Moment hierarchy for the spin-1/2 Heisenberg model on a modulated diamond lattice, J = (1, 0.5)

Spins 1/2 sit on an infinite diamond lattice with a periodic pattern of couplings. Its 3D cell has two sites (A1, A2), and A2(0,1,0) is A2 shifted by (0,1,0) cells. Each cell's four bonds form two symmetry classes:
class 1, J₁ = 1: A1–A2(0,1,0) (making dimers)
class 2, J₂ = 0.5: A1–A2, A1–A2(1,0,0), A1–A2(0,0,−1) (making sheets)
H = Σ J Sᵢ·Sⱼ counts each bond once, with ħ = 1. Bound the ground-state energy per site, e.

Bounds and proved ranges are rounded outwards (lower ends down, upper ends up), and a tiny safety margin can shift even round values. Gaps and percentages come from the printed numbers.

Let c₁, c₂ be the means of ⟨S·S⟩ over each class. Then e = 0.5 c₁ + 0.75 c₂. Squares give a first bound. Their four-spin terms cancel by S×S = iS, and an unbonded pair is given its extreme S·S.
Let S be A1's spin, and L₁ the spin of A2(0,1,0) and L₂ the sum over A2, A2(1,0,0), A2(0,0,−1). For U = −1.87 S − 0.5 L₁ − 0.21 L₂ + iS×(L₁ + 0.41 L₂) and V = 0.93 + S·(L₁ + 0.41 L₂),
  0 ≤ U†·U + V² = 3.487575 + 5.47 S·L₁ + 2.7411 S·L₂ + L₁² + 0.825 L₁·L₂ + 0.170175 L₂².
On average S·L₁ = c₁, S·L₂ = 3c₂, L₁² = 0.75, L₁·L₂ ≤ 0.75 and L₂² ≤ 3.75, so 5.47 c₁ + 8.2233 c₂ ≥ −879117/160000.
Multiplying by 0.0912 gives e ≥ −0.5011 + R, with the remainder R = 0.00114 c₁ + 0.00004 c₂ (rounded away from zero). Since c₁ ≥ −3/4 and c₂ ≥ −3/4, R ≥ −0.00089. So e ≥ −0.5020.

Any state bounds e from above. These repeat a unit along the given cell vectors, perhaps with commuting or disjoint gates on top, so that interval arithmetic can evaluate them on the infinite lattice.
optimized unit | repeated by | e ≤
two unentangled spins | (1,0,0) (0,1,0) (0,0,1) | −0.3125 + 10⁻⁶
two spins with 4 commuting gates exp(−iθSᶻSᶻ), one a bond, in local axes | (1,0,0) (0,1,0) (0,0,1) | −0.4211
one 16-site cluster | (2,−1,1) (1,1,0) (0,2,2) | −0.4140
one 16-site cluster joined by four 4-site gates | (2,−1,1) (1,1,0) (0,2,2) | −0.4271

The matrix ⟨P†Q⟩ over any list of operators is positive semidefinite in every state. A ground state averaged over symmetries keeps its energy, so entries can be equated under translations and 12 point operations, and many vanish or coincide by spin symmetries and time reversal. Optimizing over the remaining entries, or moments, is a semidefinite program, whose dual certificate is verified in interval arithmetic. The list is centred on A1, with 1 included, and reach is the sum of an operator's sites' distances from the centre, in bonds. For example, with A1, A2(0,1,0), A2 as sites 0 to 2, the matrix's real part, summed over components, includes
P \ Q | S₀ | S₁ | S₂ | iS₀×S₁ | iS₀×S₂
S₀ | 3/4 | c₁ | c₂ | −c₁ | −c₂
S₁ | c₁ | 3/4 | ⟨S₁·S₂⟩ | c₁ | 0
S₂ | c₂ | ⟨S₁·S₂⟩ | 3/4 | 0 | c₂
iS₀×S₁ | −c₁ | c₁ | 0 | 3/8 − (1/2)c₁ | (1/2)⟨S₁·S₂⟩
iS₀×S₂ | −c₂ | 0 | c₂ | (1/2)⟨S₁·S₂⟩ | 3/8 − (1/2)c₂

rung | operators added (how many) | moments | e ≥ | relative gap to −0.4271 | uncertified c₁, c₂ | seconds
1 | Sᵢ to reach 1 (5) | 4 | −0.9376 | 120% | −0.75, −0.75 | <0.1
2 | Sᵢ to reach 5 (147) | 150 | −0.9376 | 120% | −0.75, −0.75 | 0.3
3 | Sᵢ·Sⱼ on bonds to reach 7 (112) | 312 | −0.6365 | 49% | −0.58, −0.46 | 0.6
4 | Sᵢ×Sⱼ on bonds to reach 5 (52) | 446 | −0.4571 | 7.0% | −0.51, −0.27 | 1
5 | rank-2 SᵢSⱼ on bonds to reach 5 (52) | 446 | −0.4571 | 7.0% | −0.51, −0.27 | 1
6 | products of spins two steps apart to reach 2 (54) | 814 | −0.4500 | 5.4% | −0.51, −0.26 | 2
7 | three-spin products to reach 3 (72) | 1394 | −0.4481 | 4.9% | −0.52, −0.25 | 5
8 | Sᵢ to reach 6 (239); Sᵢ·Sⱼ on bonds to reach 9 (220); Sᵢ×Sⱼ on bonds to reach 7 (112); rank-2 SᵢSⱼ on bonds to reach 7 (112); products of spins two steps apart to reach 4 (234); three-spin products to reach 5 (120) | 4307 | −0.4448 | 4.1% | −0.52, −0.25 | 64
Rank 2 is the symmetric traceless part of the tensor product, and pairs two steps apart get all three products. Three-spin products live on connected triples, as Sᵢ(Sⱼ·Sₖ) and Sᵢ·(Sⱼ×Sₖ). The levels of a two-arm star require c₁ + c₂ ≥ −1, but rungs 1, 2 and 3 have −1.50, −1.50 and −1.04. Rung 4 has −0.78.

Starting from rung 7's −0.4481, each group of operators is either dropped or extended by one shell, and the extensions' gains were used to choose rung 8:
operators | e ≥ if dropped | next reach (how many) | moments | e ≥ if extended
Sᵢ | −0.4578 | 6 (239) | 1864 | −0.4477
Sᵢ·Sⱼ on bonds | −0.4481 | 9 (220) | 1704 | −0.4481
Sᵢ×Sⱼ on bonds | −0.4576 | 7 (112) | 1780 | −0.4470
rank-2 SᵢSⱼ on bonds | −0.4481 | 7 (112) | 1780 | −0.4481
products of spins two steps apart | −0.4507 | 4 (234) | 2370 | −0.4467
three-spin products | −0.4500 | 5 (120) | 1964 | −0.4476
Dropping Sᵢ costs most, 0.0097 or 46% of that rung's gap. Of the extensions that were run, that of products of spins two steps apart gains most, 0.0014 or 6.7% of that rung's gap. Adding Sᵢ·Sⱼ on bonds gained 0.3011 at first, but none of that is lost by dropping them now.

Rung 8 raises the −0.5020 worked out above to −0.4448, with a separate certificate that isn't printed. So −0.4448 ≤ e ≤ −0.4271, which is 0.1146 to 0.1323 below the unentangled state's −0.3125. Quantum Monte Carlo on 1024 sites at temperature 1/40 gives an uncertified −0.4338 ± 0.0001, 62% of the way from the lower bound to the upper. Minimizing and maximizing a mean under rung 7 and e ≤ −0.4271 bounds it too.
symmetry-averaged mean | rung 8, uncertified | best trial state | proved range
c₁ | −0.517 | −0.514 | −0.676 to −0.347
c₂ | −0.248 | −0.227 | −0.338 to −0.119
S·S on A1–A1(1,0,0) (2 steps) | 0.147 | not run | 0.012 to 0.221
S·S on A1–A1(0,1,0) (2 steps) | 0.169 | not run | 0.081 to 0.226
S·S on A1–A2(1,1,0) (3 steps) | −0.150 | not run | −0.247 to 0.001
S·S on A1–A2(1,−1,0) (3 steps) | −0.149 | not run | −0.266 to 0.030
S·S on A1–A1(1,1,1) (4 steps) | 0.143 | not run | not run

At other values of the spin S, rung 7 and a state with commuting gates, its repeating unit and angles chosen afresh for each row, give these bounds, beside the rung's uncertified means, all divided by S²:
S | e/S² ≥ | e/S² ≤ | relative gap | c₁ | c₂ | S·S on A1–A1(1,0,0)
1 | −1.4909 | −1.4413 | 3.4% | −1.40 | −1.05 | 0.81
3/2 | −1.4037 | −1.3737 | 2.2% | −1.25 | −1.04 | 0.88
2 | −1.3628 | −1.3414 | 1.6% | −1.18 | −1.03 | 0.91
5/2 | −1.3390 | −1.3224 | 1.3% | −1.14 | −1.03 | 0.93
3 | −1.3235 | −1.3100 | 1.0% | −1.11 | −1.02 | 0.94